First stop band for sound in a laminate of four layers

Longitudinal waves cross an infinite laminate of period 1, obeying −(p u′)′ = λ w u with λ = (2πν)². Its layers have thicknesses d = 0.4, 0.2, 0.3 and 0.1, moduli p = 10, 20, 20 and 50, and densities w = 1.5, 3, 8 and 12. Bound the frequencies ν₁ and ν₂ at the edges of the first gap.

Bounds are rounded outwards (lower ones down, upper ones up). Percentages come from the printed numbers, and those after “at least” are rounded down.

The edges are the two lowest antiperiodic eigenvalues λⱼ = 1/xⱼ, and by Hadamard's theorem the period's transfer matrix has (2 + tr T)/4 = Π(1 − λxⱼ). A layer with r = d/p, m = wd and φ² = λrm multiplies (u, pu′) by [[cos φ, r sin φ/φ], [−λm sin φ/φ, cos φ]]. The running product T is a power series with exact rational coefficients, shown here cut short and rounded:

through layer | r | m | T₁₁ | T₁₂ | T₂₁ | T₂₂
1 | 0.04 | 0.6 | 1 − 0.012λ + 0.000024λ² | 0.04 − 0.00016λ | −0.6λ + 0.0024λ² | 1 − 0.012λ + 0.000024λ²
2 | 0.01 | 0.6 | 1 − 0.021λ + 0.0000915λ² | 0.05 − 0.00041λ | −1.2λ + 0.012λ² | 1 − 0.039λ + 0.0001815λ²
3 | 0.015 | 2.4 | 1 − 0.057λ + 0.0008115λ² | 0.065 − 0.001985λ | −3.6λ + 0.0984λ² | 1 − 0.177λ + 0.0026415λ²
4 | 0.002 | 1.2 | 1 − 0.0654λ + 0.0010798λ² | 0.067 − 0.0024178λ | −4.8λ + 0.1716λ² | 1 − 0.2562λ + 0.0052673λ²

The full, unrounded product has
(2 + tr T)/4 ≈ 1 − 0.0804 λ + 0.00158679 λ² − 1.21028×10⁻⁵ λ³ + 4.88646×10⁻⁸ λ⁴ − 1.21950×10⁻¹⁰ λ⁵ + …

The xⱼ are the Green's operator's eigenvalues, all positive, and Newton's identities give its traces sₙ = Σ xⱼⁿ:
s₁ = Σr Σm/4 = 0.067×4.8/4 = 0.0804
s₂ ≈ 0.0804 s₁ − 0.00158679 × 2 ≈ 0.00329058
s₃ ≈ 0.0804 s₂ − 0.00158679 s₁ + 1.21028×10⁻⁵ × 3 ≈ 0.000173293
s₄ ≈ 0.0804 s₃ − 0.00158679 s₂ + 1.21028×10⁻⁵ s₁ − 4.88646×10⁻⁸ × 4 ≈ 9.48890×10⁻⁶
s₅ ≈ 0.0804 s₄ − 0.00158679 s₃ + 1.21028×10⁻⁵ s₂ − 4.88646×10⁻⁸ s₁ + 1.21950×10⁻¹⁰ × 5 ≈ 5.24434×10⁻⁷

Since x₁ ≤ s₁, ν₁ ≥ 0.561 (Lyapunov, Krein). The ratio sₙ/sₙ₋₁ bounds x₁ from below, being a weighted mean of the xⱼ. Likewise the roots of (s₃ − xs₂)(s₅ − xs₄) = (s₄ − xs₃)² are Ritz values, and bound x₁ and x₂ from below. From these s₂ to s₅, x² − 0.068145x + 0.00070507 ≈ 0, so x₁ ≥ 0.055423 and x₂ ≥ 0.0127. Each leaves less of s₅ for the other: x₁⁵ + x₂⁵ ≤ s₅, with x₂ ≤ x₁, gives x₁ ≤ 0.055448 and x₂ ≤ 0.0172. The exact traces confirm all four. Without rounding, in terms of ν = 1/(2π√x), and ending at other traces, against a true gap of about 0.6626 (uncertified, from the roots of 2 + tr T):

last trace | ν₁ | ν₂ | share of the gap proved
1 | ≥ 0.561 | ≥ 0.793 | none
2 | [0.664, 0.787] | ≥ 0.793 | 0.906%
3 | [0.674, 0.694] | ≥ 0.917 | 33.7%
4 | [0.6755, 0.6782] | [1.04, 1.91] | 54.6%
5 | [0.67589, 0.67605] | [1.21, 1.42] | 80.6%
6 | [0.6759221, 0.6759298] | [1.303, 1.352] | 94.6%
7 | [0.6759237, 0.6759242] | [1.330, 1.342] | 98.7%
8 | [0.6759238, 0.6759239] | [1.3368, 1.3391] | 99.7%
9 | [0.6759238, 0.6759239] | [1.33819, 1.33865] | 99.9%

Nine traces take 19 ms and forbid 0.6759239 < ν < 1.33819, a band 66% as wide as its central frequency. By their upper bounds, the two edges supply at least 68% and 17% of s₁, and 98% and 1.6% of s₃. The travel time is Σ√(rm) ≈ 0.155 + 0.0775 + 0.190 + 0.0490, so Bragg's condition gives ν ≈ 1.06, inside the gap.